The three lowest ¹P° levels of O⁶⁺, with the repulsion screened at κ = 0.6

Two electrons move in continuous space around a fixed nucleus of charge 8. In atomic units,
H = p₁²/2 + p₂²/2 − 8/r₁ − 8/r₂ + exp(−0.6r₁₂)/r₁₂.
The ¹P° sector has L = 1, odd parity and symmetry in the positions of 1 and 2. Its continuum starts at E∞ = −32, the 1s energy of O⁷⁺. Enclose its lowest levels E₁ ≤ E₂ ≤ E₃, relative to the binding energies Bₖ = E∞ − Eₖ, taking the bound on E₄ from a homotopy.

Bounds and the final ranges are rounded outwards (lower ends down, upper ends up), but Ritz values along the path to the nearest. Gaps, shortfalls and margins come from the printed numbers, unless stated otherwise.

The start. Dropping exp(−0.6r₁₂)/r₁₂ leaves the hydrogenic H(0), whose lowest ¹P° levels are at least −40.000 (1s2p), −35.556 (1s3p), −34.000 (1s4p), −33.280 (1s5p), −32.889 (1s6p), −32.654 (1s7p), −32.500 (1s8p), −32.396 (1s9p) and −32.320 (1s10p).

The homotopy. H(t) = H(0) + t × exp(−0.6r₁₂)/r₁₂ increases with t, so a lower bound on a level holds for all later t. Each step picks a t at which level j is still under the known bound ρ on level j + 1, and bounds level j by Temple's inequality, Eⱼ ≥ ⟨H⟩ − σ²/(ρ − ⟨H⟩), for a function of 161 terms with variance σ². It starts from H(0)'s level 5, and rounds each bound down:
t | known | ⟨H(t)⟩ | σ² | new
1 | E₅ ≥ −32.889 | −33.1847 | 6.59e-5 | E₄ ≥ −33.185
So the index falls from 5 to 4, and that level's Ritz value at t = 1 is −33.185.

The lowest Ritz values along the path, in the homotopy's space of 161 terms:
t | E₁ | E₂ | E₃ | E₄
0 | −40.000 | −35.556 | −34.000 | −33.280
0.25 | −39.614 | −35.430 | −33.949 | −33.255
0.5 | −39.247 | −35.311 | −33.900 | −33.231
0.75 | −38.896 | −35.196 | −33.852 | −33.208
1 | −38.563 | −35.086 | −33.806 | −33.185

Temple and Lehmann. Take the bound on E₄ as ρ = −33.185. No level lies between E₃ and ρ, so (H − E₃)(H + 33.185) ≥ 0. Any ψ with ⟨H⟩ < −33.185 and variance σ² then gives E₃ ≥ ⟨H⟩ − σ²/(−33.185 − ⟨H⟩). Temple's bound uses the third Rayleigh–Ritz function, and Lehmann's the function that maximizes the right-hand side, among
ψ = [w₂P(Ω) + w₁P(Ω − 2)] exp(−8r₁ − 2.3r₂) + w₂P(Ω − 2) exp(−12r₁ − 12r₂) + (1 ↔ 2),
where wⱼ = xⱼ + iyⱼ, and each P(n) is any polynomial of degree n in r₁, r₂, r₁₂ (absent for n < 0). The table gives the Ritz upper bound, that function's variance, the two lower bounds, and the gap from Lehmann to Ritz.
Ω | terms | Ritz | σ² | Temple | Lehmann | gap/B₃ | seconds
1 | 4 | −2.0 | 459 | – | – | – | 0.03
2 | 12 | −33.42 | 6.23 | −60 | −35.2 | 0.99 | 0.1
3 | 28 | −33.78 | 0.519 | −34.66 | −33.91 | 0.072 | 0.2
4 | 55 | −33.8049 | 0.0562 | −33.896 | −33.816 | 0.0061 | 0.4
5 | 96 | −33.80607 | 0.00271 | −33.8105 | −33.8072 | 6.3e-4 | 1
6 | 154 | −33.806106 | 2.39e-4 | −33.80650 | −33.80623 | 6.9e-5 | 2
Up to Ω = 1 the Ritz value exceeds −33.185, so no lower bound is given. Interval arithmetic certifies −33.80623 ≤ E₃ ≤ −33.806106, and the upper bound gives the scale B₃ ≈ 1.806.

A certificate of 10 terms:
ψ = (1 − 0.827r₂ + 0.122r₁₂ − 1.26r₂² − 0.0842r₁₂² + 0.72r₂³ + 0.0265r₂r₁₂²) w₂ exp(−8r₁ − 2.3r₂) + (0.0104) w₁ exp(−8r₁ − 2.3r₂) + (0.988r₁ + 1.23r₁₂) w₂ exp(−12r₁ − 12r₂) + (1 ↔ 2)
has ⟨H⟩ ≈ −33.774 and σ² ≈ 0.102. Subtracting 0.102/0.589 gives E₃ ≥ −33.95, which is 0.080 B₃ short of the upper bound. Refitting without each term in turn, with unrounded coefficients, multiplies the shortfall by 4.8, 1.6, 1.5, 4.5, 1.3, 9.4, 1.2, 1.1, 1.2, 1.6.

Uncertified moments of three trial functions for E₃, where a cusp is the mean logarithmic slope of ψ at contact:
function | Ritz, Ω = 2 | Lehmann, Ω = 2 (mostly level 2) | Ritz, Ω = 6
⟨r₁⟩ = ⟨r₂⟩ | 1.151 | 1.105 | 1.668
⟨r₁₂⟩ | 2.124 | 2.031 | 3.155
⟨1/r₁₂⟩ | 0.9234 | 0.6359 | 0.4638
cusp in r₁ (Kato's value: −8) | −7.941 | −8.004 | −8.000

Level 2. The lower bound on E₃, rounded down, now serves as ρ = −33.81, with
ψ = [w₂P(Ω) + w₁P(Ω − 2)] exp(−8r₁ − 3r₂) + w₂P(Ω − 2) exp(−12r₁ − 12r₂) + (1 ↔ 2).
Ω | terms | Ritz | σ² | Temple | Lehmann | gap/B₂ | seconds
1 | 4 | −34.66 | 3.83 | −39.2 | −38.7 | 1.3 | 0.04
2 | 12 | −35.06 | 0.554 | −35.51 | −35.22 | 0.052 | 0.1
3 | 28 | −35.0855 | 0.0708 | −35.142 | −35.108 | 0.0073 | 0.2
4 | 55 | −35.086388 | 0.00640 | −35.0915 | −35.0893 | 9.4e-4 | 0.5
5 | 96 | −35.086414 | 8.16e-4 | −35.08706 | −35.08676 | 1.1e-4 | 1
6 | 154 | −35.0864166 | 7.61e-5 | −35.086477 | −35.086449 | 1.0e-5 | 2
At Ω = 2, by the unrounded values, Lehmann gives up about 0.0090 in ⟨H⟩ to cut σ² from 0.554 to 0.199. So −35.086449 ≤ E₂ ≤ −35.0864166, and the upper bound gives the scale B₂ ≈ 3.086.

A certificate of 9 terms:
ψ = (1 − 0.86r₂ + 0.27r₁₂ − 0.1r₁r₂ + 0.1r₁r₁₂ − 0.25r₁₂² − 0.46r₂³ − 0.26r₂²r₁₂ + 0.22r₂r₁₂²) w₂ exp(−8r₁ − 3r₂) + (1 ↔ 2)
has ⟨H⟩ ≈ −35.0848 and σ² ≈ 0.0630. Subtracting 0.0630/1.2748 gives E₂ ≥ −35.135, which is 0.016 B₂ short of the upper bound. Refitted without each term in turn, the shortfall grows by factors of 20, 5.9, 3.3, 1.1, 1.1, 2.6, 3.2, 1.2, 1.5.

What mattered for E₂. With the space at Ω = 5 restricted in one way at a time, the unrounded bounds lie this far from the unrounded Ritz value at Ω = 6, in units of B₂:
restriction | terms | Ritz above | Lehmann below
full space | 96 | 6.5e-7 | 1.1e-4
without exp(−12r₁ − 12r₂) | 76 | 6.3e-6 | 9.9e-4
no r₁₂ in P | 41 | 6.3e-4 | 0.019
even powers of r₁₂ in P | 60 | 1.6e-4 | 0.017
P linear in r₁₂ | 68 | 1.9e-5 | 0.0039
P quadratic in r₁₂ | 84 | 1.4e-6 | 3.9e-4
only the factor w₂ | 76 | 7.4e-7 | 1.2e-4

Level 1. The lower bound on E₂, rounded down, now serves as ρ = −35.09, with
ψ = [w₂P(Ω) + w₁P(Ω − 2)] exp(−8r₁ − 5.9r₂) + w₂P(Ω − 2) exp(−12r₁ − 12r₂) + (1 ↔ 2).
Ω | terms | Ritz | σ² | Temple | Lehmann | gap/B₁ | seconds
0 | 1 | −35.6394 | 67.2 | −158 | −158 | 19 | 0.02
1 | 4 | −38.1260 | 12.5 | −42.3 | −39.8 | 0.26 | 0.03
2 | 12 | −38.5160 | 3.266 | −39.47 | −38.63 | 0.017 | 0.1
3 | 28 | −38.5594 | 0.407 | −38.68 | −38.5670 | 0.0012 | 0.2
4 | 55 | −38.56275 | 0.0320 | −38.5720 | −38.56324 | 7.5e-5 | 0.5
5 | 96 | −38.562940 | 0.00197 | −38.56351 | −38.562978 | 5.8e-6 | 1
6 | 154 | −38.5629490 | 1.02e-4 | −38.562979 | −38.5629525 | 5.3e-7 | 3
At Ω = 2, by the unrounded values, Lehmann gives up about 0.066 in ⟨H⟩ to cut σ² from 3.266 to 0.581. So −38.5629525 ≤ E₁ ≤ −38.5629490, and the upper bound gives the scale B₁ ≈ 6.563.

A certificate of 8 terms:
ψ = (r₂ + 0.054r₁₂ − 0.29r₁r₂ + 0.23r₁r₁₂ + 1.1r₂³) w₂ exp(−8r₁ − 5.9r₂) + (0.16 − 0.22r₂) w₁ exp(−8r₁ − 5.9r₂) + (0.064) w₂ exp(−12r₁ − 12r₂) + (1 ↔ 2)
has ⟨H⟩ ≈ −38.5288 and σ² ≈ 0.332. Subtracting 0.332/3.4388 gives E₁ ≥ −38.626, which is 0.0096 B₁ short of the upper bound. Refitted without each term in turn, the shortfall grows by factors of 38, 1.6, 2.2, 1.7, 9.9, 14, 4.1, 1.9.

Where the slack in E₁ is. By quadrature, each range of the larger distance holds these shares of the Ritz function's probability and variance:
max(r₁, r₂) | probability at Ω = 5 | σ² at Ω = 2 | σ² at Ω = 5
below 0.06 | < 0.1% | 6.3% | 23.5%
0.06 to 0.2 | 0.8% | 43.9% | 27.2%
0.2 to 0.7 | 53.1% | 33.3% | 20.7%
0.7 to 2 | 45.9% | 16.4% | 23.7%
above 2 | 0.2% | 0.1% | 4.9%

What the starting level buys:
start at t = 0 | steps in t | E₄ ≥ | margin over E₃'s upper bound, in B₃
E₄ ≥ −33.28 | none | −33.28 | 0.29
E₅ ≥ −32.889 | 1 | −33.185 | 0.34
E₆ ≥ −32.654 | 1, 1 | −33.185 | 0.34
E₇ ≥ −32.5 | 1, 1, 1 | −33.185 | 0.34
E₈ ≥ −32.396 | 1, 1, 1, 1 | −33.185 | 0.34
E₉ ≥ −32.32 | 1, 1, 1, 1, 1 | −33.185 | 0.34

What follows. One unit of energy is about 27.211 eV, and the approximate values come from the lower ends. The last 2 columns show how far each lower bound falls short of the best upper one, divided by that level's scale.
k | Bₖ | ≈ Bₖ in eV | H(0) | Lehmann
1 | 6.5629490 to 6.5629525 | 179 | 0.22 | 5.3e-7
2 | 3.0864166 to 3.0864490 | 84.0 | 0.15 | 1.0e-5
3 | 1.806106 to 1.806230 | 49.1 | 0.11 | 6.9e-5
The fourth ¹P° level is bound by at most 1.2.